A Peierls distortion of the Hubbard model on a chain with triangles and three sites per cell at n = 1

Spin-½ electrons move on an infinite one-dimensional lattice with sites A, B and C in each cell. Each cell's bonds, with the far end's cell offset in brackets, are of four types:
  α: A–B, A–C
  β: B–C
  γ: B–B(1), C–C(1)
  δ: B–C(1)
Coordination numbers are 2 for A, and 5 for B and C.

  H = −Σ_bonds t T_ij + Σ_sites U d_i,

with T_ij = Σ_σ (c†_iσ c_jσ + h.c.), n_i = n_i↑ + n_i↓ and d_i = n_i↑ n_i↓. Here t = 1 and U = 4. There is n = 1 electron per site, and e is the ground-state energy per site. A static distortion multiplies t by 1 + u on A–B, and by 1 − u on A–C, at an elastic cost Ku² per site, with |u| ≤ 1. For which K does the minimum of Φ = e(u) + Ku² provably lie at u ≠ 0, and where?

Bounds on e, Φ and |u| are rounded outwards (lower ones down, upper ones up), and the limits on K down. Gaps come from the printed numbers.

Lower bounds come from Anderson's argument. In a symmetry-averaged state equivalent terms have equal means, so one cell of H − μ Σ n_i has the same mean as any cluster operator h with the same total coefficient for each type of term. That mean is at least the lowest level of h over all particle numbers, or the sum of these if several clusters share h. The equivalent sites are B ~ C. At u ≠ 0 only the symmetries that keep the distortion count, so some types split. The coefficients are optimized on the sites A0 B0 C0 C1 (I) and B0 A1 B1 C1 (II), and then on B0 C0 A1 B1 C1 B2 C2, there with T_ij and S_i·S_j allowed on further pairs (S_i the spin at i), in 3 s a point. Sites are named by position, so B1 is site B of cell 1. Upper bounds are from matrix-product states of bond dimension up to 56. The gap between the two is given relative to the energy 0.763 that the undistorted trial state gains over uncorrelated sites, filled at random so as to minimize just the on-site terms. These have energy 0.

At u = 0, with sites numbered from 1 as listed, the coefficients on four sites, at μ = 2.95, round to
  h on I = −0.3 T_12 − 0.69 T_13 − 0.49 T_23 − 0.99 T_34 − 0.49 T_24 + 1.98 d_1 − 0.02 d_2 + 2.12 d_3 + 1.86 d_4 − 1.46 n_1 − 0.28 n_2 − 1.4 n_3 − 1.24 n_4.
  h on II = −0.7 T_23 − 0.31 T_24 − 0.51 T_34 − 1.01 T_13 − 0.51 T_14 + 2.02 d_2 + 1.9 d_1 + 2.16 d_3 − 0.02 d_4 − 1.49 n_2 − 1.27 n_1 − 1.42 n_3 − 0.29 n_4.
With 0, 1, 2, … electrons the lowest levels are about 0.00, −2.79, −5.12, −6.181, −6.186, −6.186, −5.98, −4.68, −2.82 on I; 0.00, −2.85, −5.23, −6.323, −6.327, −6.314, −6.10, −4.78, −2.88 on II. The proved minima give e ≥ [−6.1860 − 6.3273 + 2.95 × 3]/3 ≥ −1.222. A separate certificate, not shown, has less rounded coefficients, and its own minima over all particle numbers give −1.219.

At u = 0.5, the coefficients on four sites, at μ = 2.7, round to
  h on I = −0.21 T_12 − 0.29 T_13 − 0.53 T_23 − 0.8 T_24 − T_34 + 0.2 d_1 + 0.44 d_2 + 1.4 d_3 + 2.61 d_4 − 0.13 n_1 − 0.54 n_2 − 1.03 n_3 − 1.54 n_4.
  h on II = −1.29 T_23 − 0.21 T_24 − 0.47 T_34 − T_13 − 0.2 T_14 + 3.8 d_2 + 0.3 d_1 + 3.26 d_3 − 0.01 d_4 − 2.57 n_2 − 0.31 n_1 − 1.85 n_3 − 0.13 n_4.
The levels are about 0.00, −2.76, −4.94, −5.115, −5.117, −5.079, −4.72, −3.70, −1.83 on I; 0.00, −3.73, −6.42, −7.037, −7.035, −7.037, −6.97, −5.19, −2.37 on II. The proved minima give e ≥ [−5.1170 − 7.0373 + 2.7 × 3]/3 ≥ −1.352. A separate certificate with less rounded coefficients gives −1.350.

The table's other lower bounds, including all those on 7 sites, come from separate certificates that are not shown. Unless stated otherwise, what follows uses the better lower bound in each row.
u | lower bound, 4 sites | lower bound, 7 sites | upper bound | gap
0 | −1.219 | −0.885 | −0.763 | 16%
0.1 | −1.224 | −0.891 | – | –
0.2 | −1.241 | −0.910 | −0.803 | 14%
0.3 | −1.269 | −0.939 | −0.841 | 13%
0.4 | −1.306 | −0.975 | −0.884 | 12%
0.5 | −1.350 | −1.018 | −0.931 | 11%
0.6 | −1.399 | −1.065 | −0.981 | 11%
0.8 | −1.512 | −1.172 | −1.091 | 11%
1 | −1.653 | −1.293 | – | –

The lattice distorts if some trial state has Φ below the lower bound at u = 0:
  u = 0.2: −0.803 is too high
  u = 0.3: −0.841 is too high
  u = 0.4: −0.884 is too high
  u = 0.5: (−0.885 + 0.931)/0.5² proves it for K < 0.184
  u = 0.6: (−0.885 + 0.981)/0.6² proves it for K < 0.266
  u = 0.8: (−0.885 + 1.091)/0.8² proves it for K < 0.321
So u ≠ 0 for every K < 0.321. The bound from four sites would prove nothing. If the trial energy at u = 0 were exact, the limit would be 1.000.

A symmetry reverses u, and e is concave in u since H is linear in it. So between grid points e lies above the chords of the lower bounds. At K = 0.26 the best trial state has Φ ≤ −1.091 + 0.26 × 0.8² ≤ −0.924.
range of u | slope of the chord | Φ is at least | verdict
0 to 0.1 | −0.06 | −0.889 | excluded
0.1 to 0.2 | −0.19 | −0.900 | excluded
0.2 to 0.3 | −0.29 | −0.916 | excluded
0.3 to 0.4 | −0.36 | −0.934 | possible
0.4 to 0.5 | −0.43 | −0.953 | possible
0.5 to 0.6 | −0.47 | −0.972 | possible
0.6 to 0.8 | −0.535 | −1.006 | possible
0.8 to 1 | −0.605 | −1.033 | possible
Solving for the crossings, and rounding outwards, leaves 0.34 ≤ |u| ≤ 1.

At K = 0.18, u = 0.8 gives Φ ≤ −0.975, which leaves 0.5 ≤ |u| ≤ 1. At K = 0.5, u = 0.5 gives Φ ≤ −0.806, which leaves |u| ≤ 0.97. At K = 2, u = 0 gives Φ ≤ −0.763, which leaves |u| ≤ 0.3.